Lower bounds from spin-reflection positivity for a C₁₂H₁₂ non-Kekulé diradical with one square in the Pariser–Parr–Pople model

The molecule is C₁₂H₁₂, with the SMILES [CH2]C(=C)C([CH2])=C1C(=C)C=C1C=C. Its 12 carbons, numbered in that order, have one π orbital each, and the 12 bonds are 1–2–3, 4–5, 6–7–8, 9–10–11–12, 2–4, 4–6, 6–10 and 7–9. The Hamiltonian is H = −t Σ hᵢⱼ + U Σ nᵢ↑nᵢ↓ + Σ Vᵢⱼ(nᵢ − 1)(nⱼ − 1), where hᵢⱼ = Σσ (c†ᵢσ cⱼσ + h.c.) hops along a bond. Here t = 2.4 eV and U = 8 eV. The geometry is idealized as flat, with bonds of 1.4 Å, regular rings, radial bonds from the rings and 120° angles in the chains; 1–2–4–5, 2–4–6–10 and 6–10–11–12 are trans. The last sum has each pair of atoms once. At r Å apart, Vᵢⱼ is the screened form U/(2√(1 + 0.6117r²)) rounded to 0.01 eV, which at the shortest distances gives 2.70 eV at 1.40 Å, 2.17 eV at 1.98 Å and 1.89 eV at 2.39 Å.

E(M) is the lowest energy of this finite lattice model with 12 π electrons and Sᶻ = M, that is, with total spin at least M. We certify these energies and the spin gap.

Bounds are rounded outwards (lower ones down, upper ones up), unless marked ≈. Differences and percentages come from the printed numbers, and errors marked < are rounded up.

Atoms 1, 3, 4, 7, 10 and 12 form one sublattice, against six in the other, and we start from half the difference, M = 0. Exchange particles and holes for the down spins, with a sign on one sublattice. A state becomes a 924×924 matrix W, indexed by the occupations a of six up electrons and b of six down holes. H acts as L(W) = TW + WT + D∘W, where T is the spinless hopping, ∘ multiplies entries, and D(a, b) = ½Σᵢⱼ Vᵢⱼ(aᵢ − bᵢ)(aⱼ − bⱼ) with Vᵢᵢ = 8 eV. Moving one electron from atom 1 to 2 costs D = 8 − 2.7 = 5.3 eV. The matrix V has no eigenvalue below 4.54 eV, so the cross term −a·Vb is minus a Gram matrix.

Replacing a Hermitian W by |W| can't raise that term and changes no other, so some lowest state has W₀ ⪰ 0 (Lieb). If W ≻ 0 and L(W) ⪰ eW, then E(0) tr(W₀W) = tr(W₀L(W)) ≥ e tr(W₀W). This matrix form of Barta's bound needs only 924×924 factorizations for 853,776 amplitudes. The Hückel levels are ±5.844, ±4.410, ±3.078, ±2.187, ±1.124 and 0 (twice) eV. W = 1 has L(W) = 2T, so the lowest six give e ≈ 2×(−16.643) = −33.286 eV. The best determinant found gives −19.28206 eV and a converged Lanczos vector −21.15258 eV. Errors below are measured from the latter, as shares of the correlation energy between the two, 1.87052 eV.

The matrix exp(−βT) is a projected spin-density-wave state, and multiplying its entries by exp(−gD), a Jastrow factor, keeps it positive (β and g are in 1/eV). With tr W² = 1 and δ = 10⁻⁷ added to the diagonal, the largest e and the Rayleigh quotient bracket E(0) (a dash is below −100):

β | g = 0 | g = 0.02 | g = 0.05 | g = 0.07 | g = 0.1
0.2 | [−23.9, −17.6] | [−24.2, −17.0] | [−25.0, −15.8] | [−25.5, −14.9] | [−26.3, −13.5]
0.4 | [–, −19.7] | [−58, −20.0] | [−22.6, −19.9] | [−22.7, −19.6] | [−23.5, −18.7]
0.5 | [–, −19.5] | [−85, −20.1] | [−26.5, −20.48] | [−22.2, −20.36] | [−22.9, −19.7]
1 | [–, −18.5] | [–, −19.5] | [−53, −20.48] | [−38, −20.78] | [−29.7, −20.73]
2 | [–, −17.9] | [–, −19.0] | [−81, −20.1] | [−62, −20.56] | [−51, −20.68]
5 | [–, −17.8] | [–, −18.9] | [–, −20.0] | [–, −20.48] | [–, −20.62]

The best lower bound here, at β = 0.5 and g = 0.07, errs by 56%, and the best upper bound, at β = 1 and g = 0.07, by 20%. The latter state's own lower bound is worse than that of W = 1. Lanczos vectors grown from W = 1 needn't be positive, so δ is tuned for their lower bounds.

steps | least eigenvalue of W | δ | E(0) ≥ | error | E(0) ≤ | error
4 | −0.02 | 0.1 | −26.91 | 308% | −17.559 | 192%
8 | −0.007 | 0.03 | −23.23 | 111% | −20.651 | 27%
12 | −0.007 | 0.1 | −26.49 | 285% | −21.058 | 5.1%
16 | −0.001 | 0.01 | −24.45 | 176% | −21.140 | 0.67%
24 | −6×10⁻⁵ | 3×10⁻⁴ | −22.06 | 49% | −21.15247 | 0.0059%
32 | −8×10⁻⁶ | 10⁻⁴ | −21.34 | 10% | −21.15258 | <0.0006%

After 99 Lanczos steps, W's eigenvalues begin 0.601, 0.596, 0.188, 0.188 and 0.163, and two of the 924 are below 10⁻⁷. With δ = 10⁻⁹ it proves −21.15260 ≤ E(0) ≤ −21.15258 eV, in 11 s. Other sectors go the same way.

M | size of W | free electrons | E(M) ≥ | E(M) ≤ | E(M) − E(M − 1)
0 | 924 | −33.286 | −21.1526 | −21.1525 | –
1 | 792 | −33.286 | −21.0604 | −21.0603 | [0.0921, 0.0923]
2 | 495 | −31.038 | −19.6764 | −19.6763 | [1.3839, 1.3841]
3 | 220 | −26.664 | −17.0662 | −17.0661 | [2.6101, 2.6103]
4 | 66 | −20.508 | −13.2318 | −13.2317 | [3.8343, 3.8345]
5 | 12 | −11.688 | −7.5158 | −7.5157 | [5.7159, 5.7161]
6 | 1 | 0.000 | 0.0000 | 0.0000 | [7.5157, 7.5158]

So the ground state is a singlet, and the lowest state of higher spin is 0.0921 to 0.0923 eV above it, against 0.000 eV for free electrons.